Hydrogen in a spherical cavity with a screening cloud: Temple and Lehmann bounds

In atomic units, H = −½∇² − 1/r + 1 − (4/27)r² acts in the 3D continuum region r < 1.5, with ψ = 0 at r = 1.5. The terms after the first two are the potential of a uniform cloud of charge −1 that fills the ball. Enclose E, the second level with ℓ = 0. Levels are counted within that sector.

Bounds, including intermediate ones, are rounded outwards (lower ones down, upper ones up). Gaps and percentages come from the printed numbers.

If E < ρ ≤ E₃, the third level, then (H − E)(H − ρ) ≥ 0. That gives Temple's E ≥ ⟨H⟩ − variance/(ρ − ⟨H⟩) whenever ⟨H⟩ < ρ. The terms 1 − (4/27)r² are at least 2/3. Removing the wall at r = 1.5 lowers every level, to the Coulomb level n = 3, so E₃ ≥ −1²/(2·3²) + 2/3 ≥ 0.6111. A share 0.16 of the kinetic energy holds −1/r above its level n = 1, −0.5/0.16. The other 0.84 sees the empty cavity, whose third level exceeds 19.73, so E₃ ≥ 0.84·19.73 − 0.5/0.16 + 2/3 ≥ 14.11. The tangent 1/r ≤ (3/32)/r² + 8/3 turns the empty cavity's Bessel order 1/2 into 1/4. That function's third positive zero exceeds 9.042, so E₃ ≥ 9.042²/4.5 − 8/3 + 2/3 ≥ 16.16. Rounding down, take ρ = 16.

Put r = 1.5x and write the radial function as f(x). On 0 < x < 1,
  Hf = [−2x f″ − 4f′ − (6 − 9x + 3x³)f]/(9x).
The measure is x² dx, and f needs f(1) = 0. The first four basis functions are
  f₁ = 1 − x,  Hf₁ = −(2/9)/x + 5/3 − x − (1/3)x² + (1/3)x³
  f₂ = x − x²,  Hf₂ = −(4/9)/x + 2/3 + (5/3)x − x² − (1/3)x³ + (1/3)x⁴
  f₃ = x² − x³,  Hf₃ = −4/3 + 2x + (5/3)x² − x³ − (1/3)x⁴ + (1/3)x⁵
  f₄ = x³ − x⁴,  Hf₄ = −(8/3)x + (34/9)x² + (5/3)x³ − x⁴ − (1/3)x⁵ + (1/3)x⁶
i, j | ⟨fᵢ, fⱼ⟩ | ⟨fᵢ, Hfⱼ⟩ | ⟨Hfᵢ, Hfⱼ⟩
1, 1 | 1/30 | 46/945 | 1207/11340
1, 2 | 1/60 | 223/7560 | 2743/22680
2, 2 | 1/105 | 101/3780 | 2063/10395
1, 3 | 1/105 | 73/3780 | 3461/31185
2, 3 | 1/168 | 79/3780 | 5501/27720
3, 3 | 1/252 | 191/10395 | 384269/1621620
1, 4 | 1/168 | 17/1260 | 983/9240
2, 4 | 1/252 | 169/10395 | 966907/4864860
3, 4 | 1/360 | 1289/83160 | 2499109/9729720
4, 4 | 1/495 | 22523/1621620 | 6797/23166

The 2×2 secular equation 2268ε² − 21204ε + 24607 = 0 has roots 1.3577 and 7.9916 (rounded up), so E ≤ 7.9916. Lehmann's vector, which maximizes the Temple bound, is near
  f = 6f₁ − 13f₂ = 6 − 19x + 13x²,
  Hf = (40/9)/x + 4/3 − (83/3)x + 11x² + (19/3)x³ − (13/3)x⁴,
with ⟨H⟩ = 6299/792 ≈ 7.953 and variance 25.06. Subtracting 25.06/8.047 ≈ 3.114 gives E ≥ 4.83.
The 3×3 secular equation 5346ε³ − 159840ε² + 1073613ε − 1176340 = 0 has roots 1.3577, 7.8228 and 20.719 (rounded up), so E ≤ 7.8228. Lehmann's vector is near
  f = 3f₁ − 8f₂ + 3f₃ = 3 − 11x + 11x² − 3x³,
  Hf = (26/9)/x − 13/3 − (31/3)x + 12x² + (2/3)x³ − (11/3)x⁴ + x⁵,
with ⟨H⟩ = 10066/1287 ≈ 7.821 and variance 18.27. Subtracting 18.27/8.179 ≈ 2.234 gives E ≥ 5.58.
The 4×4 secular equation ε⁴ − 71.11267ε³ + 1417.622ε² − 8233.827ε + 8740.163 ≈ 0 has roots 1.3577, 7.5400, 20.438 and 41.778 (rounded up), so E ≤ 7.5400. Lehmann's vector is near
  f = 9f₁ − 4f₂ − 50f₃ + 38f₄ = 9 − 13x − 46x² + 88x³ − 38x⁴,
  Hf = −(2/9)/x + 79 − 217x + (551/9)x² + (353/3)x³ − (68/3)x⁴ − (88/3)x⁵ + (38/3)x⁶,
with ⟨H⟩ ≈ 7.55410 and variance 0.3507. Subtracting 0.3507/8.446 ≈ 0.04152 gives E ≥ 7.5125.

More polynomials close the gap, which is given relative to Δ = E₃ − E ≈ 10.7:
functions | Ritz upper | Temple with Ritz's vector | Lehmann lower | gap/Δ | seconds
2 | 8.0 | 4.8 | 4.8 | 0.30 | 0.003
3 | 7.9 | 5.5 | 5.5 | 0.22 | 0.003
4 | 7.540 | 7.445 | 7.513 | 0.0025 | 0.004
5 | 7.537 | 7.499 | 7.522 | 0.0014 | 0.006
7 | 7.534663 | 7.534558 | 7.534625 | 3.6e-6 | 0.009
9 | 7.534660354 | 7.534660274 | 7.534660328 | 2.4e-9 | 0.01

The lower bound that each floor gives, with four functions (the last is min Hψ/ψ for a polynomial with two nodes):
floor | ρ | Lehmann
free atom | 0.6111 | no bound
shared kinetic energy | 14.11 | 7.5012
inverse-square tangent | 16.16 | 7.5140
local energy | 18.2 | 7.5224
At ρ = 16, raising the lower bound from 7.513 to 7.534660328 closes 80% of the 4-function gap.

Local-energy bounds on the lowest level at four values of ℓ:
ℓ | lower | upper
0 | 1.357 | 1.358
1 | 4.111 | 4.112
2 | 7.141 | 7.142
3 | 10.676 | 10.677
So E lies above the lowest levels of ℓ = 0, 1 and 2, and below every level of ℓ = 3.